The spin of six strongly repelling electrons on a seven-site cluster with 10 bonds

The seven sites have one orbital each, and the 10 bonds are 1–2–…–7, 1–6, 1–7, 2–7 and 3–5. The Hamiltonian is H = −t Σ hᵢⱼ + U Σ nᵢ↑nᵢ↓, where hᵢⱼ = Σσ (c†ᵢσ cⱼσ + h.c.) hops along a bond. Here t = −1, so energies are in units of |t|.

This finite Hubbard model holds six electrons, and E(S) is its lowest energy with total spin S. Which spin does the ground state have at large U, and from which U on can that be proved?

Each U that suffices for the proof is rounded up, as are bounds marked ≤, and any U up to which a trial state wins is rounded down. Ratios and percentages come from the printed numbers.

The one-electron levels are −1.91072, −1.61803, −1, −0.79940, 0.61803, 1.79940 and 2.91072. The fully polarized state fills the lowest six, for an energy of −2.9107 at any U. There is one hole, and the product of the matrix elements −t is positive around every loop, so Nagaoka's theorem puts that state among the lowest at U = ∞. Let T be the hopping, P project on states with no doubly occupied site, and Q = 1 − P. At U = ∞ only PTP is left.

S | multiplets in P | in Q | lowest of T | lowest of PTP
0 | 35 | 455 | −9.0575 | −2.82075
1 | 63 | 525 | −8.8569 | −2.83670
2 | 35 | 105 | −6.6208 | −2.87257
3 | 7 | 0 | −2.9107 | −2.91072

The septet wins at U = ∞, and since that state feels no repulsion, its energy E* ≈ −2.91072 is an upper bound at every U. For another spin, let γ be the height of PTP above E*, and κ the depth of T below E*, so that Q(H − E*)Q ≥ U − κ. With B = QTP, the Schur complement shows that this spin lies above E* once U > κ + ‖B(PTP − E*)⁻¹B†‖, and more crudely once U > κ + ‖B‖²/γ. For S = 0 the crude value is about 6.1468 + 22.66/0.08997. Keeping all of QHQ gives the exact U at which the spin passes E*. Each value is rounded up and verified (0.4 s in all), and covers every larger U.

S | κ | γ | ‖B‖² | U that suffices: crude | with the resolvent | with all of QHQ
0 | 6.1468 | 0.08997 | 22.66 | 259 | 131 | 125
1 | 5.9462 | 0.07402 | 19.55 | 271 | 124 | 118
2 | 3.7101 | 0.03815 | 11.94 | 317 | 74.9 | 70.8

So the ground state is a septet for every U ≥ 125. The crude test asks for 2.5 times that, and the resolvent for 1.05 times. The limit is set by S = 0, although S = 2 comes closer at U = ∞. Trial states show where full polarization fails. Moving the top electron to the lowest orbital with its spin reversed gains 3.7101, and costs U times the double occupancy Σ⟨nᵢ↑⟩⟨nᵢ↓⟩ = 2×0.681×0.123 + 2×0.808×0.261 + 2×0.671×0.075 + 0.680×0.082 ≈ 0.746. A Gutzwiller factor g on the doubly occupied amplitudes trades one for the other.

g | ⟨T⟩ − E* ≤ | double occupancy ≤ | beats E* for U <
1 | −3.7101 | 0.74565 | 4.97
0.7 | −3.5542 | 0.58957 | 6.02
0.5 | −3.1012 | 0.42293 | 7.33
0.3 | −2.0738 | 0.20876 | 9.93
0.2 | −1.2925 | 0.10496 | 12.31
0.1 | −0.3889 | 0.02848 | 13.65
0.05 | 0.0711 | 0.00728 | never

The best state with one reversed spin beats E* up to U = 70.7, and one with S = 0 up to 124. The threshold for full polarization therefore lies between 124 and 125. The table's best Gutzwiller state gets to 11% of the latter. Uncertified values of E(S) − E*, for the spins that depend on U, are:

U | S = 0 | S = 1 | S = 2
5 | −2.441 | −2.563 | −1.266
10 | −1.279 | −1.380 | −0.600
20 | −0.569 | −0.630 | −0.233
50 | −0.150 | −0.165 | −0.026
100 | −0.023 | −0.019 | 0.012
200 | 0.035 | 0.039 | 0.026
500 | 0.069 | 0.061 | 0.033

Other electron numbers N < 7 go the same way.

N | E* | other S | κ | γ | ‖B‖² | U with the resolvent | with all of QHQ
2 | −3.5288 (S = 1) | 0 | 0.2926 | 0.1410 | 11.75 | 8.28 | 4.46
3 | −4.5288 (S = 3/2) | 1/2 | 0.9107 | 0.2831 | 12.67 | 13.1 | 9.26
4 | −5.3282 (S = 2) | 0 | 1.7293 | 0.3012 | 20.65 | 13.6 | 8.8
4 | the same | 1 | 1.1113 | 0.1517 | 13.26 | 14.8 | 10.9
5 | −4.9033 (S = 1/2) | 3/2 | 2.3356 | 0.0549 | 12.97 | 74 | 69.9
5 | the same | 5/2 | −0.1932 | 0.1932 | 0.00 | 0 | 0